Rydberg blockade on a king's graph with vacancies (15 atoms), at detuning Δ = 3

15 atoms sit on a square grid of spacing 1 (dots are empty):
  1  2  3  4  .
  .  5  6  7  8
  9 10 11 12  .
  .  . 13 14 15
A radius of 1.6 blockades 35 pairs. No such pair may be doubly excited. In units of half the Rabi frequency, H = −Σ σˣᵢ − Δk on the allowed configurations, where k counts excited atoms and Δ = 3. Bound the lowest energy E₀.

Bounds, including those on Hψ/ψ, ⟨k⟩ and the cliques' levels, are rounded outwards (lower ones down, upper ones up). Widths come from the printed bounds.

Keeping the blockade only inside the cliques {1,2,5}, {3,4,6,7}, {8}, {9,10}, {11,12,13,14}, {15} enlarges the space, which can only lower the energy. Each clique is then a superatom whose drive grows as √size, with lowest level −(3 + √(9 + 4×4))/2 = −4, −(3 + √(9 + 4×3))/2 > −3.792, −(3 + √(9 + 4×2))/2 > −3.562 and −(3 + √(9 + 4×1))/2 > −3.303, so E₀ ≥ −2×4 − 3.792 − 3.562 − 2×3.303 = −21.96.

Off-diagonal elements are ≤ 0, so E₀ ≥ min Hψ/ψ for any ψ > 0 (Barta). The N(k) configurations with k excitations leave at most F(k) atoms free to be excited. Take ψ = 1.47ᵏ. Then Hψ/ψ (last column) is lowest for an excited set that leaves the most free:
k | N | such a set | its free atoms | F | −k/1.47 − 3k − 1.47F ≥
0 | 1 | {} | {1…15} | 15 | −22.05
1 | 15 | {1} | {3,4,6…15} | 12 | −21.33
2 | 70 | {1,9} | {3,4,6,7,8,11…15} | 10 | −22.07
3 | 130 | {1,9,15} | {3,4,6,7,8,11,13} | 7 | −21.34
4 | 99 | {1,9,13,15} | {3,4,6,7,8} | 5 | −22.08
5 | 28 | {1,3,8,9,15} | {11,13} | 2 | −21.35
6 | 3 | {1,3,8,9,11,15} | {} | 0 | −22.09
So this ψ gives E₀ ≥ −22.09. From above, ψ = 4.6ᵏ weights the rows by N×21.16ᵏ, mostly k = 4 (4.9%), k = 5 (29.0%) and k = 6 (65.8%). The unrounded weights give ⟨k⟩ ≥ 5.603, so E₀ ≤ −(3 + 2/4.6)⟨k⟩ ≤ −19.24.

Now let ψ be any function of k. Barta gives E₀ ≥ −21.74 if every ratio r(k) = ψ(k+1)/ψ(k) has F(k)r(k) ≤ 21.74 − 3k − k/r(k−1). Rounding each down:
  r(0) = 21.74/15 → 1.449
  r(1) = (21.74 − 3 − 1/1.449)/12 → 1.504
  r(2) = (21.74 − 6 − 2/1.504)/10 → 1.441
  r(3) = (21.74 − 9 − 3/1.441)/7 → 1.522
  r(4) = (21.74 − 12 − 4/1.522)/5 → 1.422
  r(5) = (21.74 − 15 − 5/1.422)/2 → 1.611
and finally 21.74 − 18 − 6/1.611 ≈ 0.016 ≥ 0. This is a tridiagonal eigenproblem with squared off-diagonals (k+1)F(k) = 15, 24, 30, 28, 25, 12. Rayleigh's upper bound replaces F(k) by its mean (k+1)N(k+1)/N(k), giving 15, 2²×70/15 ≈ 18.7, 3²×130/70 ≈ 16.7, 4²×99/130 ≈ 12.2, 5²×28/99 ≈ 7.07, 6²×3/28 ≈ 3.86.

Or each excited atom brings its own factor:
atoms | neighbours | factor | true occupation ≈
1 | 1: {2,5} | 2.71 | 0.91
9 | 9: {5,10} | 2.71 | 0.91
15 | 15: {12,14} | 2.6 | 0.91
8 | 8: {4,7,12} | 2.59 | 0.91
2 | 2: {1,3,5,6} | 0.55 | 0.001
4 | 4: {3,6,7,8} | 0.4 | 0.001
13 | 13: {10,11,12,14} | 1.78 | 0.65
14 | 14: {11,12,13,15} | 0.39 | 0.001
3 | 3: {2,4,5,6,7} | 1.78 | 0.65
10 | 10: {5,6,9,11,13} | 0.57 | 0.001
7 | 7: {3,4,6,8,11,12} | 0.4 | 0.001
5 | 5: {1,2,3,6,9,10,11} | 0.19 | <0.0001
11 | 11: {5,6,7,10,12,13,14} | 1.78 | 0.22
12 | 12: {6,7,8,11,13,14,15} | 0.39 | <0.0001
6 | 6: {2,3,4,5,7,10,11,12} | 1.78 | 0.22
Of the 346 configurations, none is worse than the first of these three:
  {5,7,13,15} excited, none free: −12 − 1/0.19 − 1/0.4 − 1/1.78 − 1/2.6 ≥ −20.710
  {4,5,13,15} excited, none free: −12 − 1/0.4 − 1/0.19 − 1/1.78 − 1/2.6 ≥ −20.710
  {2,7,10,14} excited, none free: −12 − 1/0.55 − 1/0.4 − 1/0.57 − 1/0.39 ≥ −20.637
So E₀ ≥ −20.710, against −22.09 with one factor.

Barta's and Rayleigh's bounds, each optimized separately, with parameters counted after symmetry and widths relative to the 2.2061 that driving provably gains below −18:
  ψ(k), from the two tridiagonal eigenvalues (6 parameters): [−21.7334, −19.2606], 112%
  a factor per excited atom (15 parameters, 0.1 s): [−20.6314, −20.1839], 20%
  × a function of k (20 parameters): [−20.4392, −20.1843], 12%
  × a factor per free atom (32 parameters, 0.3 s): [−20.2411, −20.2045], 1.7%
  × pair factors at distance 2 in the blockade graph (69 parameters, 0.8 s): [−20.2294, −20.2048], 1.1%
  eigenvector (all 346 configurations): [−20.2062, −20.2061]

Eigenvectors also give E₀ ≥ −18.8668 at Δ = 2.75 and −21.5648 at 3.25. By concavity in Δ, the ground state's ⟨k⟩ lies between 4(20.2061 − 18.8668) = 5.3572 and 4(21.5648 − 20.2061) = 5.4348. So a measurement finds one of the 3 maximum independent sets with probability ≥ ⟨k⟩ − 5 ≥ 0.3572 (numerically 0.53).